Euler–Rayleigh sums for a confined well on the line

(a) A particle on the line is kept in |x| < 1, with ∂ψ/∂n = −ψ at |x| = 1. It has H = p² − λv, with ħ = 1 and v = |x|²(1 − |x|). Enclose the coupling λ₁ above which it has a negative level. Also bound the next such coupling λ₂ with the same symmetry.
(b) Enclose the coupling λ₁ above which it has a negative level among odd states. The rest is as in (a).

Bounds are rounded outwards (lower ones down, upper ones up). Gaps and percentages come from the rounded numbers as printed.

(a) The lowest state f is even, so work on 0 < x < 1. The wall sets f′(1) = −f(1). The regular solution of −f″ = λvf is Σ(−λ)ᵏfₖ, with f₀ = 1, and each xⁿ in vfₖ puts xⁿ⁺²/((n + 1)(n + 2)) into fₖ₊₁. With cₖ = fₖ(1) + fₖ′(1), Σ(−λ)ᵏcₖ is entire of order ½ and equals Π(1 − λ/λⱼ). Newton's identities give sₖ = Σλⱼ⁻ᵏ, and sₖ^(−1/k) < λ₁ < sₖ₋₁/sₖ.

Order 1:
  f₁ = x⁴/12 − x⁵/20
  c₁ = 5/12 − 3/10 = 7/60
  s₁ = c₁ = 7/60
so λ₁ ≥ 8.571.

Order 2:
  f₂ = x⁸/672 − x⁹/540 + x¹⁰/1800
  c₂ = 3/224 − 1/54 + 11/1800 = 149/151200
  s₂ = c₁s₁ − 2c₂ = 49/3600 − 149/75600 = 11/945
so λ₁ ≥ 9.268 and λ₁ ≤ 10.023.

Order 3:
  f₃ = x¹²/88704 − 101x¹³/4717440 + x¹⁴/75600 − x¹⁵/378000
  c₃ = 13/88704 − 101/336960 + 1/5040 − 1/23625 = 3763/1297296000
  s₃ = c₁s₂ − c₂s₁ + 3c₃ = 11/8100 − 149/1296000 + 3763/432432000 = 5413/4324320
so λ₁ ≥ 9.27883 and λ₁ ≤ 9.2991.

So 9.27883 ≤ λ₁ ≤ 9.29910, a gap of 0.22% of λ₁ itself. Numerically (uncertified) λ₁ ≈ 9.279115. On the same scale the lower bounds 8.57100, 9.26800 and 9.27883 miss it by 7.6%, 0.12% and 0.0031%, and the upper bounds 10.02300 and 9.29910 by 8.0% and 0.22%.

Removing the first term from s₂, which works best, gives λ₂ ≥ (11/945 − 1/9.2991²)^(−1/2) ≥ 114.7, against about 208.0 (uncertified).

(b) Writing ψ = xf(|x|) makes f a radial function in 3 dimensions, with ∇²f = f″ + 2f′/x and weight x². Below, x stands for |x|. The wall sets f′(1) = −2f(1). The regular solution of −∇²f = λvf is Σ(−λ)ᵏfₖ, with f₀ = 1, and each xⁿ in vfₖ puts xⁿ⁺²/((n + 2)(n + 3)) into fₖ₊₁. With cₖ = fₖ(1) + fₖ′(1)/2, Σ(−λ)ᵏcₖ is entire of order ½ and equals Π(1 − λ/λⱼ).

Order 1:
  f₁ = x⁴/20 − x⁵/30
  c₁ = 3/20 − 7/60 = 1/30
  s₁ = c₁ = 1/30
so λ₁ ≥ 30.

Order 2:
  f₂ = x⁸/1440 − x⁹/1080 + x¹⁰/3300
  c₂ = 1/288 − 11/2160 + 1/550 = 47/237600
  s₂ = c₁s₁ − 2c₂ = 1/900 − 47/118800 = 17/23760
so λ₁ ≥ 37.38 and λ₁ ≤ 46.59.

Order 3:
  f₃ = x¹²/224640 − x¹³/112320 + 73x¹⁴/12474000 − x¹⁵/792000
  c₃ = 7/224640 − 1/14976 + 73/1559250 − 17/1584000 = 613/1297296000
  s₃ = c₁s₂ − c₂s₁ + 3c₃ = 17/712800 − 47/7128000 + 613/432432000 = 323/17297280
so λ₁ ≥ 37.692 and λ₁ ≤ 38.316.

So 37.692 ≤ λ₁ ≤ 38.316, a gap of 1.7% of λ₁ itself. Numerically (uncertified) λ₁ ≈ 37.7172. On the same scale the lower bounds 30.000, 37.380 and 37.692 miss it by 20%, 0.89% and 0.067%, and the upper bounds 46.590 and 38.316 by 24% and 1.6%.

Removing the first term from s₂, which works best, gives λ₂ ≥ (17/23760 − 1/38.316²)^(−1/2) ≥ 170.6, against about 307.9 (uncertified).